Lehmann's bounds on four ¹Ag levels of He₄⁶⁺ (75° rhombus, R = 1.25 bohr)

Two electrons move in the continuum around fixed nuclei: He(1), He(2), He(3) and He(4) go round a rhombus of side R, whose angle at He(1) is 75°, where R = 1.25. In atomic units Ĥ = h₁ + h₂ + 1/r₁₂, with h = −∇²/2 − 2/r_He(1) − 2/r_He(2) − 2/r_He(3) − 2/r_He(4). Energies omit the nuclear repulsion, 4·4/1.25 + 4/1.522 + 4/1.983 ≈ 17.445. The point group is D2h, with He(1) at (0.99, 0, 0), He(2) at (0, 0.76, 0), He(3) at (−0.99, 0, 0) and He(4) at (0, −0.76, 0). In the sector ¹Ag (totally symmetric), the levels are E₀ ≤ E₁ ≤ …, with each multiplet counted once. Enclose the lowest few together.

Energy bounds are rounded outwards (lower ones and ρ down, upper ones up), and certified gaps are rounded up. Heights above E₀ and their percentages come from the printed bounds.

The states of h below −2.6 are counted by the eigenvalues above 1 of its Birman–Schwinger kernel. Expanding that in 1540 Sturmians, with a bound on the rest, shows that eigenvalue number 13 is at most 0.951, so there are only 12: 4×ag + 2×b₃u + 2×b₂u + b₁u + b₁g + b₂g + b₃g. Gaussian orbitals |i⟩ approximate those, and b₁u + 2×b₃u + 3×ag + 2×b₂u + b₁g + b₂g + b₃g more, marked °, allow for correlation. Bounds on their residuals prove h ≥ Σ eᵢ|i⟩⟨i| − 2.6(1 − P), where P projects on all 23. These are the main ones used below, with their radius about the centre of charge, their mean inverse distance from each kind of centre (which shows where they sit) and their e:

orbital | √⟨r²⟩ | ⟨1/r_He(1)⟩ | ⟨1/r_He(2)⟩ | e
1ag | 0.892 | 1.06 | 1.27 | −7.356
1b₃u | 1.14 | 1.43 | 0.83 | −5.943
1b₂u | 1.04 | 0.78 | 1.54 | −5.850
2ag | 1.26 | 1.25 | 1.04 | −4.671
3ag | 1.7 | 0.65 | 0.77 | −3.497
4ag | 1.7 | 0.62 | 0.69 | −2.990
5ag° | 1.7 | 1.10 | 0.91 | −1.995

Without repulsion a configuration has its bare energy, the sum of its e. A state with an electron outside P is only known to lie above −7.356 − 2.6 = −9.956, a ceiling on every bound from these orbitals. Bazley's projection restores part of the repulsion: by Cauchy–Schwarz, 1/r₁₂ is at least the operator that is (Q r₁₂ Q)⁻¹ on a set Q of configurations and 0 elsewhere, so that replacement lowers every level.

Alone in Q, a configuration is lifted by 1/⟨r₁₂⟩, which is less than its true ⟨1/r₁₂⟩, while the others stay at their bare energies. The lowest few are:

sector | configuration | bare | ⟨r₁₂⟩ | bare + 1/⟨r₁₂⟩ | ⟨1/r₁₂⟩
¹Ag | (1ag)² | −7.356 − 7.356 = −14.712 | 1.161 | −13.85 | 1.11
¹Ag | 1ag 2ag | −7.356 − 4.671 = −12.027 | 1.387 | −11.31 | 1.03
¹Ag | (1b₃u)² | −5.943 − 5.943 = −11.886 | 1.442 | −11.19 | 1.03
¹Ag | (1b₂u)² | −5.850 − 5.850 = −11.700 | 1.324 | −10.94 | 1.09
¹Ag | 1ag 3ag | −7.356 − 3.497 = −10.853 | 1.749 | −10.28 | 0.814
¹Ag | 1ag 4ag | −7.356 − 2.990 = −10.346 | 1.827 | −9.80 | 0.680
¹Ag | 1ag 5ag° | −7.356 − 1.995 = −9.351 | 1.746 | −8.78 | 0.827

That projection supplies a ρ ≤ Eₙ. Take the lowest n Ritz functions ψ of K correlated Gaussians, with upper bounds λ and residuals r = (Ĥ − λ)ψ. If their matrix of (Ĥ − x)(Ĥ − ρ) has k negative eigenvalues, then at least k levels lie between x and ρ, so Eₙ₋ₖ > x. That is Lehmann's bound. Even with half its kinetic energy, h is certified to stay above −9.5. So with T the electrons' kinetic energy and any s > 0, Ĥ + c ≥ (T + s)/2 for c = 19 + s/2. Dividing the product by Ĥ + c gives a weighted bound, in which (ρ + c)μ takes the place of ‖r‖² when x is near λ, for a certified μ ≥ 2⟨r|(T + s)⁻¹|r⟩. For comparison, "one by one" estimates the gap from applying that to single functions from the top down, each taking as its ρ the better of the result for the level above and Bazley's bound on it.

¹Ag has 7·8/2 (ag⊗ag) + 4·5/2 (b₃u⊗b₃u) + 4·5/2 (b₂u⊗b₂u) + 2·3/2 (b₁u⊗b₁u) + 2·3/2 (b₁g⊗b₁g) + 2·3/2 (b₂g⊗b₂g) + 2·3/2 (b₃g⊗b₃g) = 60 configurations. With Q made from the lowest orbitals:

orbitals | size of Q | E₀ ≥ | E₁ ≥ | E₂ ≥ | E₃ ≥ | E₄ ≥
1 | 1 | −13.851 | −12.027 | −11.886 | −11.700 | −10.853
2 | 2 | −13.828 | −12.027 | −11.700 | −11.159 | −10.853
3 | 3 | −13.802 | −12.027 | −11.164 | −10.897 | −10.853
4 | 5 | −13.794 | −11.402 | −10.957 | −10.853 | −10.779
6 | 9 | −13.766 | −11.396 | −10.953 | −10.773 | −10.346
9 | 15 | −13.764 | −11.396 | −10.941 | −10.764 | −10.231
12 | 20 | −13.759 | −11.393 | −10.927 | −10.739 | −10.220
17 | 39 | −13.734 | −11.370 | −10.896 | −10.692 | −10.157
23 | 60 | −13.721 | −11.366 | −10.859 | −10.643 | −10.147

Take n = 4, ρ = −10.147, s = 5 and c = 21.5. In brackets is each Ritz value's gap to its weighted lower bound, with both rounded outwards:

K | λ₀ | λ₁ | λ₂ | λ₃ | seconds
8 | −13.516 (2.638) | −11.222 (3.082) | −10.653 (3.382) | −10.378 (2.743) | 0.7
16 | −13.654 (0.203) | −11.307 (1.561) | −10.735 (1.423) | −10.482 (1.531) | 1.4
32 | −13.676 (0.057) | −11.343 (0.172) | −10.775 (0.557) | −10.519 (0.648) | 3.3
64 | −13.682 (0.014) | −11.350 (0.033) | −10.784 (0.086) | −10.533 (0.144) | 11
128 | −13.6842 (0.0019) | −11.3518 (0.0060) | −10.786 (0.015) | −10.535 (0.026) | 37
256 | −13.68443 (0.00027) | −11.35208 (0.00082) | −10.7866 (0.0017) | −10.5361 (0.0035) | 160

At K = 256, the certified gaps compare with the estimates from the matrix's diagonal alone:

level | ‖r‖²/(ρ − λ) | unweighted gap | μ(ρ + c)/(ρ − λ) | weighted gap | one by one
E₀ | 0.440/3.53743 ≈ 0.12 | 0.13 | 7.99×10⁻⁵·11.353/3.53743 ≈ 0.00026 | 0.00027 | 0.00035
E₁ | 0.527/1.20508 ≈ 0.44 | 0.64 | 8.54×10⁻⁵·11.353/1.20508 ≈ 0.00080 | 0.00082 | 0.0016
E₂ | 0.472/0.6396 ≈ 0.74 | 1.1 | 9.30×10⁻⁵·11.353/0.6396 ≈ 0.0017 | 0.0017 | 0.0041
E₃ | 0.530/0.3891 ≈ 1.4 | 0.90 | 0.000119·11.353/0.3891 ≈ 0.0035 | 0.0035 | 0.0035

level | leading configurations (uncertified) | best enclosure | height above E₀
E₀ | (1ag)² 98% | [−13.68470, −13.68443] | —
E₁ | 1ag 2ag 60%, (1b₃u)² 29% | [−11.35290, −11.35208] | [2.33153, 2.33262] (±0.023%)
E₂ | (1b₃u)² 55%, (1b₂u)² 30% | [−10.7883, −10.7866] | [2.89613, 2.89810] (±0.034%)
E₃ | (1b₂u)² 53%, 1ag 2ag 29% | [−10.5396, −10.5361] | [3.14483, 3.14860] (±0.060%)